A sum of squares for three coupled anharmonic coordinates

(a) A particle in three dimensions has H = −∇² + V with V = x⁴/4 + 9x²z² + 9y⁴ + 4y²z² + z⁴ (ħ²/2m = 1). E₀ is its lowest energy. Enclose E₀ between a sum of squares and a Gaussian.
(b) As in (a), with V = x⁴/2 + 9x²z² + 9y⁴ + 4y²z² + z⁴.
(c) As in (a), with V = 4x⁴ + 9x²z² + 9y⁴ + 4y²z² + z⁴.

Bounds are rounded outwards (lower ones down, upper ones up). Gaps and percentages come from the rounded numbers as printed.

(a) For any real vector field W, H = ΣAᵢ†Aᵢ + U with Aᵢ = ∂ᵢ + Wᵢ and U = V + div W − |W|². So E₀ ≥ min U.

W = (x, y, z) has div W = 3 and |W|² = x² + y² + z², so
  U = x⁴/4 + 9x²z² + 9y⁴ + 4y²z² + z⁴ − x² − y² − z² + 3
    = (1/4)(x² + 2z² − 2)² + 9(y² − 1/18)² + 8x²z² + 4y²z² + z² + 71/36
and E₀ ≥ 71/36 > 1.97.

W = (2x/3, 7y/3, 4z/3) has div W = 13/3 and |W|² = 4x²/9 + 49y²/9 + 16z²/9, so
  U = x⁴/4 + 9x²z² + 9y⁴ + 4y²z² + z⁴ − 4x²/9 − 49y²/9 − 16z²/9 + 13/3
    = (1/4)(x² − 8/9)² + 9(y² + 2z²/9 − 49/162)² + (5/9)(z² − 23/45)² + 9x²z² + 5131/1620
and E₀ ≥ 5131/1620 > 3.16.

Upper bound. Let ψ² be Gaussian with variances (α, β, δ) and mean 0, so that its kinetic energy is 1/(4α) + 1/(4β) + 1/(4δ). Here ⟨V⟩ = 3α²/4 + 9αδ + 27β² + 4βδ + 3δ². With α = 1/3, β = 1/6 and δ = 1/4, E₀ ≤ (3/4 + 3/2 + 1) + (1/12 + 3/4 + 3/4 + 1/6 + 3/16) = 83/16 < 5.19.

So 3.16 ≤ E₀ ≤ 5.19, a gap of 40% of the zero-point energy. Numerically (uncertified) E₀ ≈ 5.042. On the same scale the lower bounds 1.97 and 3.16 miss it by 61% and 37%, and the upper by 2.9%.

(b) W = (x, y, z) has div W = 3 and |W|² = x² + y² + z², so
  U = x⁴/2 + 9x²z² + 9y⁴ + 4y²z² + z⁴ − x² − y² − z² + 3
    = (1/2)(x² + z² − 1)² + 9(y² − 1/18)² + z⁴/2 + 8x²z² + 4y²z² + 89/36
and E₀ ≥ 89/36 > 2.47.

W = (x, 5y/2, 3z/2) has div W = 5 and |W|² = x² + 25y²/4 + 9z²/4, so
  U = x⁴/2 + 9x²z² + 9y⁴ + 4y²z² + z⁴ − x² − 25y²/4 − 9z²/4 + 5
    = (1/2)(x² + z² − 1)² + 9(y² + z²/6 − 25/72)² + (1/4)(z² − 5/12)² + 8x²z² + y²z² + 971/288
and E₀ ≥ 971/288 > 3.37.

Upper bound. Here ⟨V⟩ = 3α²/2 + 9αδ + 27β² + 4βδ + 3δ². With α = 1/4, β = 1/6 and δ = 1/4, E₀ ≤ (1 + 3/2 + 1) + (3/32 + 9/16 + 3/4 + 1/6 + 3/16) = 505/96 < 5.27.

So 3.37 ≤ E₀ ≤ 5.27, a gap of 37% of the zero-point energy. Numerically (uncertified) E₀ ≈ 5.120. On the same scale the lower bounds 2.47 and 3.37 miss it by 52% and 34%, and the upper by 2.9%.

(c) W = (3x/2, 3y/2, 3z/2) has div W = 9/2 and |W|² = 9x²/4 + 9y²/4 + 9z²/4, so
  U = 4x⁴ + 9x²z² + 9y⁴ + 4y²z² + z⁴ − 9x²/4 − 9y²/4 − 9z²/4 + 9/2
    = 4(x² + z²/4 − 9/32)² + 9(y² + z²/9 − 1/8)² + (23/36)(z² − 9/8)² + 7x²z² + 2y²z² + 207/64
and E₀ ≥ 207/64 > 3.23.

W = (2x, 2y, 3z/2) has div W = 11/2 and |W|² = 4x² + 4y² + 9z²/4, so
  U = 4x⁴ + 9x²z² + 9y⁴ + 4y²z² + z⁴ − 4x² − 4y² − 9z²/4 + 11/2
    = 4(x² + 3z²/8 − 1/2)² + 9(y² + z²/6 − 2/9)² + (3/16)(z² − 2/9)² + 6x²z² + y²z² + 437/108
and E₀ ≥ 437/108 > 4.04.

Upper bound. Here ⟨V⟩ = 12α² + 9αδ + 27β² + 4βδ + 3δ². With α = 1/6, β = 1/6 and δ = 1/4, E₀ ≤ (3/2 + 3/2 + 1) + (1/3 + 3/8 + 3/4 + 1/6 + 3/16) = 93/16 < 5.82.

So 4.04 ≤ E₀ ≤ 5.82, a gap of 31% of the zero-point energy. Numerically (uncertified) E₀ ≈ 5.683. On the same scale the lower bounds 3.23 and 4.04 miss it by 43% and 29%, and the upper by 2.4%.